Three lower bounds compared for a quadratic-plus-cubic potential on the line

(a) A particle on the line has H = −d²/dx² + V with V = |x|³/5 − x²/4 (ħ²/2m = 1). E₀ is its lowest energy among odd states. Bound E₀ by a solvable potential, by a factorization and by Temple's inequality.
(b) As in (a), with V = |x|³/2 − x²/4.

Bounds are rounded outwards (lower ones down, upper ones up), and energy variances are rounded up. Gaps, percentages and ratios of misses come from the rounded numbers as printed.

(a) Writing ψ = xf(|x|) makes f a radial function in 3 dimensions, with ∇²f = f″ + 2f′/x and weight x². Below, x stands for |x|.

The harmonic potential V₀ = x²/4 has levels eₙ = (1/2)(4n + 3). Since
  V − V₀ + 25/54 = x³/5 − x²/2 + 25/54 = (x − 5/3)²(x/5 + 1/6) ≥ 0
min–max gives E₀ ≥ 3/2 − 25/54 = 28/27.

For real W(x), integrating ‖f′ + Wf‖² by parts gives H = A†A + U, with A = d/dx + W and U = V + div W − W², where div W = W′ + 2W/x (it is enough to treat f that vanish near x = 0). As A†A ≥ 0, E₀ ≥ inf U, and a number lies under U if the difference can be written with no negative term. With W = kx + b + a/x, U = x³/5 − (k² + 1/4)x² − 2bkx − 2ak − b² + 3k + (2b − 2ab)/x + (a − a²)/x², and inf U is largest near a = 0.179, b = −0.383 and k = 0.697. For W = 7x/10 − 2/5 + 1/(5x),
  div W = 21/10 − 4/(5x) + 1/(5x²) and W² = 49x²/100 − 14x/25 + 11/25 − 4/(25x) + 1/(25x²)
  U = x³/5 − 37x²/50 + 14x/25 + 83/50 − 16/(25x) + 4/(25x²)
  x²(U − 9/8) = x⁵/5 − 37x⁴/50 + 14x³/25 + 107x²/200 − 16x/25 + 4/25 = (x − 1/2)²[(x − 9/5)²(x/5 + 279/2800) + (9/112)(x − 149/75)²] + 3x/400 ≥ 0
so E₀ ≥ 9/8 > 1.12.

Let E₁ be the next level in this sector. The harmonic potential V₀ = 4x²/9 has levels eₙ = (2/3)(4n + 3). Since
  V − V₀ + 5/4 = x³/5 − 25x²/36 + 5/4 = (x − 7/3)²(x/5 + 71/320) + (49/2880)(x − 11/7)² ≥ 0
min–max gives E₁ ≥ 14/3 − 5/4 = 41/12 > 10/3. If E₁ ≥ ρ, then (H − E₀)(H − ρ) ≥ 0, so a state of mean energy η < ρ and variance σ² gives Temple's bounds η − σ²/(ρ − η) ≤ E₀ ≤ η.

For f = (1 + 3x/2)φ with φ = e^(−3x/2), (H − 1)f = (3x⁴/10 − 7x³/40 − x²/4 − 39x/8 + 23/4)φ. Averaging over the normalized φ², ⟨xⁿ⁺¹⟩/⟨xⁿ⟩ = (n + 3)/3, so ⟨x⟩ = 1, ⟨x²⟩ = 4/3, ⟨x³⟩ = 20/9, ⟨x⁴⟩ = 40/9, ⟨x⁵⟩ = 280/27, ⟨x⁶⟩ = 2240/81, ⟨x⁷⟩ = 2240/27 and ⟨x⁸⟩ = 22400/81. Then
  ‖f‖² = ⟨9x²/4 + 3x + 1⟩ = 3 + 3 + 1 = 7
  (f, (H − 1)f) = ⟨9x⁵/20 + 3x⁴/80 − 11x³/20 − 121x²/16 + 15x/4 + 23/4⟩ = 14/3 + 1/6 − 11/9 − 121/12 + 15/4 + 23/4 = 109/36
  ‖(H − 1)f‖² = ⟨9x⁸/100 − 21x⁷/200 − 191x⁶/1600 − 227x⁵/80 + 167x⁴/32 + 17x³/40 + 1337x²/64 − 897x/16 + 529/16⟩ = 224/9 − 392/45 − 1337/405 − 1589/54 + 835/36 + 17/18 + 1337/48 − 897/16 + 529/16 = 16127/1296
so η = 1 + (109/36)/7 = 361/252 and σ² = (16127/1296)/7 − (109/252)² = 6313/3969. Thus E₀ ≥ 361/252 − (6313/3969)/(10/3 − 361/252) = 10273/17244 > 0.59.

So 1.12 ≤ E₀ ≤ 1.44, a gap of 25% of the height above the bottom of the well (1.29). Numerically (uncertified) E₀ ≈ 1.232. On the same scale the lower bounds 1.03, 1.12 and 0.59 miss it by 16%, 8.7% and 50%, and the upper by 16%. Here the factorization comes 0.202/0.112 ≈ 1.8 times closer than the solvable potential.

(b) The harmonic potential V₀ = 16x²/25 has levels eₙ = (4/5)(4n + 3). Since
  V − V₀ + 21/50 = x³/2 − 89x²/100 + 21/50 = (x − 6/5)²(x/2 + 1/4) + (3/50)(x − 1)² ≥ 0
min–max gives E₀ ≥ 12/5 − 21/50 = 99/50.

With W = kx + b + a/x, U = x³/2 − (k² + 1/4)x² − 2bkx − 2ak − b² + 3k + (2b − 2ab)/x + (a − a²)/x², and inf U is largest near a = 0.129, b = −0.352 and k = 1.08. For W = 13x/12 − 1/3 + 1/(8x),
  div W = 13/4 − 2/(3x) + 1/(8x²) and W² = 169x²/144 − 13x/18 + 55/144 − 1/(12x) + 1/(64x²)
  U = x³/2 − 205x²/144 + 13x/18 + 413/144 − 7/(12x) + 7/(64x²)
  x²(U − 599/288) = x⁵/2 − 205x⁴/144 + 13x³/18 + 227x²/288 − 7x/12 + 7/64 = (x − 3/2)²[(x − 1/3)²(x/2 + 29/72) + x/54 + 5/1296] + x⁴/144 ≥ 0
so E₀ ≥ 599/288 > 2.07.

The harmonic potential V₀ = x² has levels eₙ = 4n + 3. Since
  V − V₀ + 7/6 = x³/2 − 5x²/4 + 7/6 = (x − 5/3)²(x/2 + 5/12) + 1/108 ≥ 0
min–max gives E₁ ≥ 7 − 7/6 = 35/6.

For f = (1 + 2x)φ with φ = e^(−2x), (H − 3)f = (x⁴ − x²/4 − 14x + 9)φ. Averaging over the normalized φ², ⟨xⁿ⁺¹⟩/⟨xⁿ⟩ = (n + 3)/4, so ⟨x⟩ = 3/4, ⟨x²⟩ = 3/4, ⟨x³⟩ = 15/16, ⟨x⁴⟩ = 45/32, ⟨x⁵⟩ = 315/128, ⟨x⁶⟩ = 315/64 and ⟨x⁸⟩ = 14175/512. Then
  ‖f‖² = ⟨4x² + 4x + 1⟩ = 3 + 3 + 1 = 7
  (f, (H − 3)f) = ⟨2x⁵ + x⁴ − x³/2 − 113x²/4 + 4x + 9⟩ = 315/64 + 45/32 − 15/32 − 339/16 + 3 + 9 = −213/64
  ‖(H − 3)f‖² = ⟨x⁸ − x⁶/2 − 28x⁵ + 289x⁴/16 + 7x³ + 383x²/2 − 252x + 81⟩ = 14175/512 − 315/128 − 2205/32 + 13005/512 + 105/16 + 1149/8 − 189 + 81 = 765/32
so η = 3 + (−213/64)/7 = 1131/448 and σ² = (765/32)/7 − (213/448)² < 3.19. Thus E₀ ≥ 1131/448 − 3.19/(35/6 − 1131/448) > 1.56.

So 2.07 ≤ E₀ ≤ 2.53, a gap of 20% of the height above the bottom of the well (2.25). Numerically (uncertified) E₀ ≈ 2.236. On the same scale the lower bounds 1.98, 2.07 and 1.56 miss it by 11%, 7.4% and 30%, and the upper by 13%. Here the factorization comes 0.256/0.166 ≈ 1.5 times closer than the solvable potential.